Anisotropic four-photon Rabi model with a Kerr term: bounds on ⟨a†a⟩

A doublet (σz = ±1, σ₊ = σ₋† = |↑⟩⟨↓|) couples to an untruncated oscillator a. In units of a's quantum,
H = a†a + 2.5σz + 0.05a†²a² + 0.02(a⁴σ₊ + a†⁴σ₋) + 0.03(a†⁴σ₊ + a⁴σ₋).
Enclose ⟨a†a⟩ in the lowest of the states that H connects to |0,↓⟩ (no quanta).

Bounds are rounded outwards (lower ones down, upper ones up), and pivots are rounded down. Widths come from the printed numbers.

a⁴σ₊ annihilates |0,↓⟩, and a†⁴σ₊ and a†⁴σ₋ alternately generate |0,↓⟩, |4,↑⟩, |8,↓⟩, |12,↑⟩, |16,↓⟩, …. In this chain d(n) = ⟨n|H|n⟩ and β(n) = ⟨n−1|H|n⟩², counting sites from 0.
|8j,↓⟩: d(2j) = 8j − 2.5 + 0.05(8j)(8j−1) = 3.2j² + 7.6j − 2.5, β(2j) = 0.0004(8j)(8j−1)(8j−2)(8j−3).
|8j+4,↑⟩: d(2j+1) = (8j+4) + 2.5 + 0.05(8j+4)(8j+3) = 3.2j² + 10.8j + 7.1, β(2j+1) = 0.0009(8j+4)(8j+3)(8j+2)(8j+1).
Thus d = −2.5, 7.1, 8.3, 21.1, 25.5, 41.5, 49.1, 68.3, … and β = 0, 0.0216, 0.672, 10.692, 17.472, 104.652, 102.0096, 442.26, ….

The lowest state is a trial state for H + εa†a, whose lowest level therefore obeys E(ε) ≤ E(0) + ε⟨a†a⟩. So E(0) is needed from above, and E(±ε) from below. The state ψ = (200, −3) has Σψ² = 40009 and Σdψ² = −100000 + 63.9 = −99936.1, and the links subtract 2(600√0.0216) ≥ 176.3, so ⟨H⟩ ≤ (−99936.1 − 176.3)/40009 ≤ −2.5022. Its own value of a†a, (36)/40009 ≈ 9.00e-4, is no bound.

For ε = 0.05, d(2j) = 3.2j² + 8j − 2.5 and d(2j+1) = 3.2j² + 11.2j + 7.3. For any weight q > 0, a link can lower the energy by at most qψ(n)² + (β/q)ψ(n−1)², by a completed square. So H ≥ diag R, with R(n) = d(n) − q(n) − β(n+1)/q(n+1) and q(0) = 0. The weights q(2j) = 0.02(8j)(8j−1) and q(2j+1) = 0.03(8j+4)(8j+3) give
R(2j) = 3.2j² + 8j − 2.5 − 0.02(8j)(8j−1) − 0.03(8j+2)(8j+1) = 7.44j − 2.56,
R(2j+1) = 3.2j² + 11.2j + 7.3 − 0.03(8j+4)(8j+3) − 0.02(8j+6)(8j+5) = 7.76j + 6.34.
Beyond site 3, R(n) ≥ R(4) = 12.32 ≥ x = −2.5024, so there the pivots of H − x, eliminated inwards by p(n) = d(n) − x − β(n+1)/p(n+1), are at least q(n). From q(4) = 4.8, rounding down:
p(3): 24.2024 − 17.472/4.8 → 20.5624
p(2): 11.2024 − 10.692/20.5624 → 10.6824
p(1): 9.8024 − 0.672/10.6824 → 9.7394
p(0): 0.0024 − 0.0216/9.7394 → 0.0001
All are positive, so E(0.05) ≥ −2.5024.

For ε = −0.05, d(2j) = 3.2j² + 7.2j − 2.5 and d(2j+1) = 3.2j² + 10.4j + 6.9. The same q gives R(2j) = 6.64j − 2.56 and R(2j+1) = 6.96j + 5.94. Beyond site 3, R(n) ≥ R(4) = 10.72 ≥ x = −2.5025, and from q(4) = 4.8:
p(3): 23.0025 − 17.472/4.8 → 19.3625
p(2): 10.4025 − 10.692/19.3625 → 9.8502
p(1): 9.4025 − 0.672/9.8502 → 9.3342
p(0): 0.0025 − 0.0216/9.3342 → 0.0001
So E(−0.05) ≥ −2.5025.

Hence ⟨a†a⟩ ≥ (−2.5024 + 2.5022)/0.05 = −0.004 (which is trivial) and ⟨a†a⟩ ≤ (−2.5022 + 2.5025)/0.05 = 0.006. With more digits in the energies, and ⟨a†a⟩ ≈ 9.62e-4 as the scale:
last site kept | ε | lower | upper | width/⟨a†a⟩
1 | ±0.1 | −0.0005 | 0.0027 | 3.3
1 | ±0.01 | −0.014 | 0.017 | 32
1 | ±0.001 | −0.15 | 0.16 | 322
3 | ±0.1 | 0.000920 | 0.001008 | 0.091
3 | ±0.01 | 0.000945 | 0.000979 | 0.035
3 | ±0.001 | 0.00083 | 0.00109 | 0.27
5 | ±0.1 | 0.000921 | 0.001006 | 0.088
5 | ±0.01 | 0.0009577 | 0.0009663 | 0.0089
5 | ±0.001 | 0.0009609 | 0.0009631 | 0.0023

The curvature −E″(0) ≈ 8.4e-4 adds about 8.4e-4|ε| to the width at small ε, while errors in the energies are divided by |ε|. From the row with last site 5 and ε = ±0.001, 0.0009609 ≤ ⟨a†a⟩ ≤ 0.0009631.